A two-dimensional donor with mass ratio 2: finding a lower bound with a short, complete proof

An electron moves in the xz plane at distance r from a charge 1 fixed at the origin, and at distance ρ from the z axis. Its mass is 2 along z and 1 across, so throughout, the z terms of ∇² and of products of gradients are divided by 2. E is the ground-state energy. In the crystal's effective atomic units
  H = −∇²/2 + V, with V = −1/r.
A large variational calculation gives a computed E, which guides the searches but is not used in the proofs. The task is to prove a lower bound without a basis set, and to find an upper bound.

The configurations are 0 ≤ ρ ≤ r. The lowest state is unique and has no nodes, so it is a function of r and ρ². With Δ = ∇², off the axis,
  |∇r|² = 1/2 + ρ²/(2r²), |∇ρ|² = 1, ∇r·∇ρ = ρ/r, Δr = 1/r − ρ²/(2r³), Δρ = 0.

The local energy of φ = exp(−S) is
  W = Hφ/φ = V + ΔS/2 − |∇S|²/2.
For any state ψ of this form, integration by parts gives ⟨ψ|H − W|ψ⟩ = ∫|∇ψ − ψ∇φ/φ|²/2 ≥ 0, so E ≥ inf W (Barta's inequality). Here S must be finite inside the region. It may have cusps, but no kink across a line, which would add a delta function to W. To be checked by hand, the proof must be short, so allow at most 20 terms in the numerator of W minus a constant, as one fraction in r and ρ. Limits are for ε → 0⁺. Proved bounds are rounded outwards, the window comes from the printed bounds, and its percentage is rounded up.

A beam search adds simple terms to S one at a time, within that limit, with constants sized from the variational calculation. At each step it keeps up to three forms of S, judged by their gap to the computed E and the length of the numerator, and in all it tries about 50. The steps below retrace the winning form, and show in hindsight that all but the last fall short of the final bound. Each new term is compared with others that are picked afterwards, from those that do clearly worse, or from the best few of those that are too long for the search.

Start with S = αr, for which
  W = (α − 2)/(2r) − αρ²/(4r³) − α²/4 − α²ρ²/(4r²).
A search over simple configurations finds a few that bound inf W from above.
  At r = ε, ρ = ε (at the origin, perpendicular to the axis), εW tends to C₁ = α/4 − 1, which must not be negative.
  At r = 0.2, ρ = 0.2 (perpendicular to the axis), W is W₁ = −α²/2 + 5α/4 − 5.
So inf W ≤ W₁ + 6C₁ = −α²/2 + 11α/4 − 11 = −231/32 − (4α − 11)²/32. Whatever the coefficients, that is at most −7.2.

Some candidates for a term βf, with all the coefficients optimized (computed):
  f | terms in the numerator | best β | inf W
  ρ²/r | 7 | −0.67 | −3.6
  ρ⁴/(0.2 + r)³ | 35 | no gain (meaning under about 1% of what is left to gain)
  ρ⁴/r³ | 10 | −0.26 | −4.8
  ρ²/(1 + r)² | 22 | no gain
  ρ²/(r(1 + r)) | 20 | −0.67 | −5.6
The winning form has f = ρ²/r, for which Δf = 2/r − 4ρ²/r³ + 3ρ⁴/(2r⁵), so that S = αr + βρ²/r and
  W = (α + 2β − 2)/(2r) − (α + 8β)ρ²/(4r³) + 3βρ⁴/(4r⁵) − 2β²ρ²/r² − (α − βρ²/r²)²/4 − ρ²(α − βρ²/r²)²/(4r²) − 2βρ²(α − βρ²/r²)/r².
A search over simple configurations finds a few that bound inf W from above.
  At r = ε, ρ = 0 (at the origin, along the axis), εW tends to C₁ = α/2 + β − 1, which must not be negative.
  At r = ε, ρ = ε (at the origin, perpendicular to the axis), εW tends to C₂ = α/4 − β/4 − 1, which must not be negative.
  At r = 1/ε, ρ = 1/ε (far away, perpendicular to the axis), W tends to W₁ = −α²/2 − αβ − β²/2.
So inf W ≤ W₁ + 3C₁ + 3C₂ = −α²/2 − αβ − β²/2 + 9α/4 + 9β/4 − 6 = −111/32 − (4α + 4β − 9)²/32. Whatever the coefficients, that is at most −3.46.

Some candidates for a term γf, with all the coefficients optimized (computed):
  f | terms in the numerator | best γ | inf W
  ln(0.2 + r) | 15 | 0.038 | −3.46
  r² | 12 | no gain
  ρ⁶/r⁵ | 13 | −0.057 | −3.20
  ρ⁴/(0.2 + r)³ | 45 | −0.33 | −3.36
Another candidate within the limit, ρ⁴/r³, does better at this step. But the winning form has f = ρ⁶/r⁵, for which Δf = 30ρ⁴/r⁵ − 50ρ⁶/r⁷ + 35ρ⁸/(2r⁹), so that S = αr + βρ²/r + γρ⁶/r⁵ and
  W = (α + 2β − 2)/(2r) − (α + 8β)ρ²/(4r³) + 3(β + 20γ)ρ⁴/(4r⁵) − 25γρ⁶/r⁷ + 35γρ⁸/(4r⁹) − (α − βρ²/r² − 5γρ⁶/r⁶)²/4 − (2βρ/r + 6γρ⁵/r⁵)²/2 − ρ(2βρ/r + 6γρ⁵/r⁵)(α − βρ²/r² − 5γρ⁶/r⁶)/r − ρ²(α − βρ²/r² − 5γρ⁶/r⁶)²/(4r²).

Some candidates for a term δf, with all the coefficients optimized (computed):
  f | terms in the numerator | best δ | inf W
  ρ⁴/r³ | 13 | −0.054 | −3.12
  r² | 20 | no gain
  ρ⁴/r² | 21 | no gain
The winning form has f = ρ⁴/r³, for which Δf = 12ρ²/r³ − 21ρ⁴/r⁵ + 15ρ⁶/(2r⁷), so that S = αr + βρ²/r + γρ⁶/r⁵ + δρ⁴/r³.
The optimum has α ≈ 3.15, β ≈ −0.574, γ ≈ −0.0232 and δ ≈ −0.0539. To leave room to round the coefficients, aim for E ≥ −3.14.

Round the coefficients to fractions one at a time, optimizing the rest again. Repeat with larger denominators, and keep the shortest proof found. With S = 63r/20 − 23ρ²/(40r) − ρ⁶/(40r⁵) − ρ⁴/(20r³),
  ∂S/∂r = 63/20 + 23ρ²/(40r²) + 3ρ⁴/(20r⁴) + ρ⁶/(8r⁶)
  ∂S/∂ρ = −23ρ/(20r) − ρ³/(5r³) − 3ρ⁵/(20r⁵)
  ΔS = 2/r + ρ²/(8r³) − 9ρ⁴/(16r⁵) + 7ρ⁶/(8r⁷) − 7ρ⁸/(16r⁹)
Multiply W + 3.14 by D = 6400r¹⁴, which is positive, one part at a time:
  D(V + 3.14) = 20096r¹⁴ − 6400r¹³
  DΔS/2 = 6400r¹³ + 400r¹¹ρ² − 1800r⁹ρ⁴ + 2800r⁷ρ⁶ − 1400r⁵ρ⁸
  D|∇S|²/2 = (126r⁶ + 23r⁴ρ² + 6r²ρ⁴ + 5ρ⁶)²(r² + ρ²) − 8r²ρ²(126r⁶ + 23r⁴ρ² + 6r²ρ⁴ + 5ρ⁶)(23r⁴ + 4r²ρ² + 3ρ⁴) + 8r⁴ρ²(23r⁴ + 4r²ρ² + 3ρ⁴)²
    = 15876r¹⁴ + 2720r¹²ρ² + 1045r¹⁰ρ⁴ − 55r⁸ρ⁶ + 330r⁶ρ⁸ + 94r⁴ρ¹⁰ − 35r²ρ¹² + 25ρ¹⁴
  N = D(W + 3.14) = 400r¹¹ρ² − 1800r⁹ρ⁴ + 2800r⁷ρ⁶ − 1400r⁵ρ⁸ + 4220r¹⁴ − 2720r¹²ρ² − 1045r¹⁰ρ⁴ + 55r⁸ρ⁶ − 330r⁶ρ⁸ − 94r⁴ρ¹⁰ + 35r²ρ¹² − 25ρ¹⁴
Put ρ = rv, with r ≥ 0 and 0 ≤ v ≤ 1. Then
  N = 4220r¹⁴ + 400r¹³v² − 2720r¹⁴v² − 1800r¹³v⁴ − 1045r¹⁴v⁴ + 2800r¹³v⁶ + 55r¹⁴v⁶ − 1400r¹³v⁸ − 330r¹⁴v⁸ − 94r¹⁴v¹⁰ + 35r¹⁴v¹² − 25r¹⁴v¹⁴
Rounding each coefficient down gives N ≥ Q, where
  Q = r¹³Q₁
  Q₁ = 4220r + 400v² − 2720rv² − 1800v⁴ − 1050rv⁴ + 2800v⁶ + 55rv⁶ − 1400v⁸ − 330rv⁸ − 94rv¹⁰ + 35rv¹² − 25rv¹⁴
    = 200v²Q₂ + rQ₃
  Q₂ = 2 − 9v² + 14v⁴ − 7v⁶ = 7(1 − 2v²)²(1 − v²)/4 + (1 − v²)/4
  Q₃ = 4220 − 2720v² − 1050v⁴ + 55v⁶ − 330v⁸ − 94v¹⁰ + 35v¹² − 25v¹⁴ = (1 − v²)(2720 + 94v⁸ + 25v¹²) + 2(1 − v⁴)(737 + 212v⁴) + 26 + 55v⁶ + 10v¹²
In the final forms, every term is a product of squares and of factors that are nonnegative in the allowed ranges, so W ≥ −3.14 everywhere, and E ≥ −3.14.

For an upper bound, try ψ = P exp(−S), with S = αr and P a polynomial. With the parameters optimized (computed), a constant polynomial gives −2.667.
For one more term in it, eight candidates are tried. The best, and a few of those that do clearly worse, would give:
  ρ⁴: −2.672
  r⁴: −2.667
  ρ²: −2.738
Keep ρ².
The other seven are tried for the next term, and are listed in the same way:
  ρ⁴: −2.745
  rρ²: −2.760
  r: −2.777
  r³: −2.751
  r²: −2.749
Keep r.

Take S = 4r and P = 1 + 3ρ² + r. By the variational principle E ≤ ⟨WP² + |∇P|²/2⟩/⟨P²⟩, where ⟨X⟩ is the mean of X with weight exp(−2S). Here
  W = V + ΔS/2 − |∇S|²/2 = 1/r − ρ²/r³ − 4 − 4ρ²/r²
  P² = 1 + 2r + r² + 6ρ² + 6rρ² + 9ρ⁴
  |∇P|²/2 = 1/4 + ρ²/(4r²) + 6ρ²/r + 18ρ²
Averaged over directions, ρ² → r²/2, ρ⁴ → 3r⁴/8 and ρ⁶ → 5r⁶/16. The radial integral has the weight r, with r from 0 to ∞. Every integrand is then a polynomial times an exponential, and ∫rⁿ exp(−kr) = n!/kⁿ⁺¹.
With the exact means, ⟨P²⟩ ≈ 2.1145 and ⟨WP² + |∇P|²/2⟩ ≈ −5.8628, which proves E ≤ −2.772.

Together, −3.14 ≤ E ≤ −2.772, a window of 0.368. The continuum starts at 0, so the state is bound, and the window is at most 14% of its binding energy.